The 5pπ level of NaH¹¹⁺ at R = 1.5 bohr

An electron in ℝ³ has H = −½Δ − 11/r_A − 1/r_B in atomic units, with A and B fixed 1.5 apart. In ξ = (r_A+r_B)/1.5 and η = (r_B−r_A)/1.5, 5pπ has axial angular momentum m = 1, 3 nodes in ξ and no node in η. We enclose the 5pπ eigenvalue E.

Bounds are rounded outwards (lower ones down, upper ones up). Gaps and percentages come from the printed numbers, unless stated otherwise.

At R = 0 the level is the 5p state of charge 12, at −72/25. At large R, 5pπ becomes A's n = 5 parabolic state with n₁ = 3, n₂ = 0, at −121/50.

With E = −(8/9)p², 2r_Ar_B(H−E) splits into
X = −∂(ξ²−1)∂ + 1/(ξ²−1) + p²(ξ²−1) − 18ξ on ξ > 1 and Y = −∂(1−η²)∂ + 1/(1−η²) + p²(1−η²) − 15η on |η| < 1.
Let α be X's fourth eigenvalue, and β Y's lowest. Both grow with p, and they cancel at the p of 5pπ. So any p and λ with α ≥ λ ≥ −β prove E ≥ −(8/9)p², and the reverse inequalities prove the reverse.

For a lower bound take p = 1.745 and λ = 3, and put ν = 18/2p = 1800/349 and x = 3.49(ξ−1). Expand in Laguerre functions, f = √x e^(−x/2) Σ cₖLₖ⁽¹⁾(x), whose squared norms go as the binomials C(k+1,1). X is the diagonal 6.98(k+1) − ν(ν−1) − 18, plus D†D with D = x d/dx + x/2 − 1451/349, minus 1.745/(x+6.98). D†D is a sum of squares that link neighbouring k. The last term is −1/4 plus more squares, since f²x/(x+6.98) is the minimum of (f−d)² + xd²/6.98 over a second series d with coefficients dₖ. Dropping the squares that reach k ≥ 6 can only lower X − 3. It leaves a diagonal tail ≥ 6.16 and this form, exact in the proof and rounded here:
−35.71c₀² − 57.47c₁² − 65.26c₂² − 59.09c₃² − 38.97c₄² − 4.879c₅² + (3.658c₀ + 2c₁)² + 2(2.658c₁ + 3c₂)² + 3(1.658c₂ + 4c₃)² + 4(0.6576c₃ + 5c₄)² + 5(−0.3424c₄ + 6c₅)² + 0.25(c₀ − d₀)² + 0.5(c₁ − d₁)² + 0.75(c₂ − d₂)² + (c₃ − d₃)² + 1.25(c₄ − d₄)² + 1.5(c₅ − d₅)² + 0.07163(d₀ − d₁)² + 0.2149(d₁ − d₂)² + 0.4298(d₂ − d₃)² + 0.7163(d₃ − d₄)² + 1.074(d₄ − d₅)².
Gaussian elimination, here and below on the exact form, gives the pivots 0.322 (d₀), −22.3 (c₀), 0.771 (d₁), −36.8 (c₁), 1.34 (d₂), −31.8 (c₂), 2.01 (d₃), 3.39 (c₃), 2.73 (d₄), 11.7 (c₄), 2.15 (d₅), 167 (c₅). Each negative one counts an eigenvalue under λ, and with 3 negative pivots, α ≥ 3.

On series Σ (2l+1)uₗPₗ⁽¹⁾(η) of associated Legendre functions, Y + 3 has the form Σ C(l+1,2)[(2l+1)(l²+l−12)uₗ² + 15(l+2)(uₗ−uₗ₊₁)² + 3.045025(l+2)(l+3)(uₗ−uₗ₊₂)²/(2l+3)]. Dropping the squares that reach l ≥ 7 leaves a tail ≥ 44 and this symmetric 6×6 band matrix:
l | diagonal | to l+1 | to l+2 | pivot
1 | 22.31 | −45 | −7.308 | 22.3
2 | 161.1 | −180 | −26.10 | 70.3
3 | 698.2 | −450 | −60.90 | 157
4 | 2212 | −900 | −116.3 | 460
5 | 5506 | −1575 | – | 2838
6 | 9881 | – | – | 8641
With no negative pivot, β ≥ −3 and E ≥ −(8/9)(1.745)² ≥ −2.707.

For an upper bound keep every square, but set the coefficients with k ≥ 6 or l ≥ 7 to zero, which can only raise α and β. At p = 1.735, λ = 2.9 and ν = 1800/347, X − 2.9 gives
−35.93c₀² − 57.98c₁² − 66.15c₂² − 60.44c₃² − 40.85c₄² − 7.386c₅² + (3.687c₀ + 2c₁)² + 2(2.687c₁ + 3c₂)² + 3(1.687c₂ + 4c₃)² + 4(0.6873c₃ + 5c₄)² + 5(−0.3127c₄ + 6c₅)² + 6(−1.313c₅)² + 0.25(c₀ − d₀)² + 0.5(c₁ − d₁)² + 0.75(c₂ − d₂)² + (c₃ − d₃)² + 1.25(c₄ − d₄)² + 1.5(c₅ − d₅)² + 0.07205(d₀ − d₁)² + 0.2161(d₁ − d₂)² + 0.4323(d₂ − d₃)² + 0.7205(d₃ − d₄)² + 1.081(d₄ − d₅)² + 1.513d₅²,
with pivots 0.322 (d₀), −22.3 (c₀), 0.772 (d₁), −36.9 (c₁), 1.34 (d₂), −32.3 (c₂), 2.02 (d₃), 2.46 (c₃), 2.72 (d₄), −16.4 (c₄), 3.68 (d₅), 189 (c₅), so α < 2.9. Y + 2.9 gives Σ C(l+1,2)[(2l+1)(l²+l−12.1)uₗ² + 15(l+2)(uₗ−uₗ₊₁)² + 3.010225(l+2)(l+3)(uₗ−uₗ₊₂)²/(2l+3)], which is about −8.4 at (u₁, u₂, u₃, u₄, u₅, u₆) = (25, 12, 4, 1, 0, 0). So β < −2.9 and E < −2.675.

Keeping N Laguerre and L Legendre terms, and tuning p, gives these bounds on E. The spreads are the distances between the two bounds on α, and on β, at the true p.
N | L | α spread | β spread | lower | upper | gap/(−E) | time
0 | 0 | – | – | −5.67 | none | – | 7 ms
5 | 2 | 1 | 9 | −3.42 | −2.51 | 34% | 10 ms
6 | 4 | 0.0003 | 0.6 | −2.745 | −2.687 | 2.2% | 10 ms
6 | 6 | 0.0003 | 0.003 | −2.69186 | −2.69154 | 0.012% | 9 ms
6 | 8 | 0.0003 | 4×10⁻⁶ | −2.691592 | −2.691563 | 0.0011% | 8 ms
8 | 8 | 3×10⁻⁶ | 4×10⁻⁶ | −2.69158390 | −2.69158327 | 2.3×10⁻⁵% | 9 ms
10 | 10 | 7×10⁻⁸ | 1×10⁻⁹ | −2.6915834724 | −2.6915834659 | 2.4×10⁻⁷% | 9 ms
The first row, with no squares, solves 16p + 9/p − 81/p² = 31.25. With long cuts but one whole group of squares omitted, the bound is −4.03 without D†D (50% too low), −3.44 without 15(1−η) (28% too low), −2.85 without p²(1−η²) (5.9% too low) and −2.6995 without the differences of the dₖ (0.29% too low).

Uncertified, the eigenfunctions of X and Y for 5pπ have ⟨ξ⟩ = 2.735, ⟨ξ²⟩ = 10.49, ⟨η⟩ = 0.670 and ⟨η²⟩ = 0.497. So ⟨1/r_A⟩ = (4/3)(2.735 + 0.670)/(10.49 − 0.497) = 0.454, ⟨1/r_B⟩ = (4/3)(2.735 − 0.670)/(10.49 − 0.497) = 0.276. Their unrounded values give ⟨−½Δ⟩ = 2.58 and, by the virial theorem, dE/dR = 0.075.

Stretching NaH¹¹⁺ in 5pπ, cuts that reach a gap of 0.01% before rounding give:
R | p | N | L | E
0.8 | 0.94 | 8 | 5 | [−2.7586, −2.7583]
1.5 | 1.7 | 6 | 7 | [−2.6917, −2.6915]
2.5 | 2.9 | 5 | 8 | [−2.6337, −2.6334]
4 | 4.5 | 5 | 9 | [−2.5823, −2.5820]
6 | 6.8 | 5 | 11 | [−2.5428, −2.5427]
12 | 13 | 5 | 14 | [−2.4911, −2.4908]